Torsional levels of isobutyraldehyde

Let φ be the H–C–C–O dihedral angle of isobutyraldehyde (SMILES CC(C)C=O). In cm⁻¹, on 2π-periodic functions,

H = −(d/dφ)F(d/dφ) + V, F = 2.14 + 0.04 cos φ − 0.16 cos 2φ,
V = 304 + 48 cos φ + 33 cos 2φ − 245 cos 3φ + 28 cos 4φ + 6 cos 5φ.

V was fitted to MP2/def2-TZVP energies along a relaxed scan (rms error under 0.5 cm⁻¹ before rounding), and F to the inverse reduced moment of inertia; the rounded numbers define H. Let E₀ < E₁ < … be the levels whose states are even in φ. Bound the ground level E₀ and the spacings above it, and find what they prove about the shape of isobutyraldehyde. All claims are about this model, not about experiment.

Bounds, including derived ones, the tabulated min U and any figure marked "at least", are rounded outwards (lower ones down, upper ones up). Percentages come from the printed numbers.

Between 0° and 180°, V peaks at 61° (545.6) and 180° (556.0). The well at 0° has V = 174.00 and V″ = 1427.0, so its harmonic quantum is √(2·2.0200·1427.0) = 75.93 and its harmonic ground level 211.97. The well at 121° has V = 0.91 and V″ = 2603.4, so its harmonic quantum is √(2·2.1933·2603.4) = 106.86 and its harmonic ground level 54.34.

For any S(φ), Barta's inequality with exp S gives E₀ ≥ min U, where U = V − (FS′)′ − FS′². A cosine series S makes U a polynomial in cos φ, whose minimum is checked by Sturm's theorem.

S = −8.6 cos φ − 4 cos 2φ gives U ≈ 152.0 − 120.5 cos φ + 86.0 cos 2φ − 89.3 cos 3φ + 97.5 cos 4φ + 1.1 cos 5φ − 2.6 cos 6φ, with the minima 27.9 at 40° and 26.4 at 122°.

S = 0.46 cos φ + 0.575 cos 2φ + 2.71 cos 3φ gives a U with the minima 151 at 24°, 50.22 at 111° and 50.23 at 128°.

S = −7.493 cos φ − 4.4636 cos 2φ + 0.7 cos 3φ − 0.5302 cos 4φ gives a U with the minima 51.67 at 28°, 51.06 at 112° and 51.06 at 129°.

cosines in S | best min U found | distance to the upper bound 52.851762, relative to the zero-point energy 51.9 | time
1 | 0.9 | 100% | 60 ms
2 | 26.4 | 51% | 90 ms
3 | 50.2 | 5.1% | 100 ms
4 | 51.0 | 3.6% | 200 ms
6 | 52.60 | 0.49% | 300 ms
8 | 52.801 | 0.098% | 500 ms
12 | 52.8454 | 0.012% | 0.98 s

Excited levels need another argument. Keep cos mφ for m ≤ M. Within the omitted waves H ≥ 1.94m², and only the first 5 of them couple back, so a finite matrix bounds every level from below. That floor passes E₂ only from m ≈ √(211.4/1.94) = 10.4. The upper ends are Ritz values, and the results after this table use M = 28. Rows that would repeat the one above are left out.

M | E₀ | E₂ | time
4 | [−27, 92] | [47, 317] | 8 ms
8 | [35, 59] | [124, 213] | 10 ms
12 | [52.64, 53.02] | [211.24, 211.41] | 10 ms
16 | [52.8512, 52.8527] | [211.38696, 211.38720] | 10 ms
20 | [52.851755, 52.851775] | [211.387084, 211.387085] | 20 ms
24 | [52.851761, 52.851762] | [211.387084, 211.387085] | 20 ms

In this table Barta's bound with 4 cosines is passed at M = 12. The lowest harmonic level, 54.34, is too high by at least 1.4.

With E₁ in [153.8834, 153.8835], the spacing E₁ − E₀ is 101.03 to 101.04. The same truncation works in the other sector, where the bounds are subtracted before rounding. Among sin mφ, the lowest level is 2.744×10⁻⁷ to 2.755×10⁻⁷ above E₀. E₀ is about 492.7 below the lowest peak, at 61°.

Which levels belong to the well at 0°? A Ritz vector's residual, over the certified distance to the neighbouring levels, bounds the error in any probability (Davis–Kahan), here by 3×10⁻⁵. The weights from 0° to 61°, with its symmetric images, are:

level | energy | weight
E₀ | [52.851761, 52.851762] | ≤ 0.001
E₁ | [153.8834, 153.8835] | ≤ 0.001
E₂ | [211.387084, 211.387085] | ≥ 0.999

So E₂ is the first of these levels to lie mostly in that range, and it is below the well's rim, 545.6. That conformer of isobutyraldehyde is 158.53 to 158.54 cm⁻¹ above the ground level. Against the well at 121°, the minima alone would say 173.09, and the harmonic levels 157.63.

Gaps and ratios use the printed bounds unless stated. Intermediate decimals and uncertified values are each rounded from full precision, but the harmonic levels and the differences between wells use the printed ones.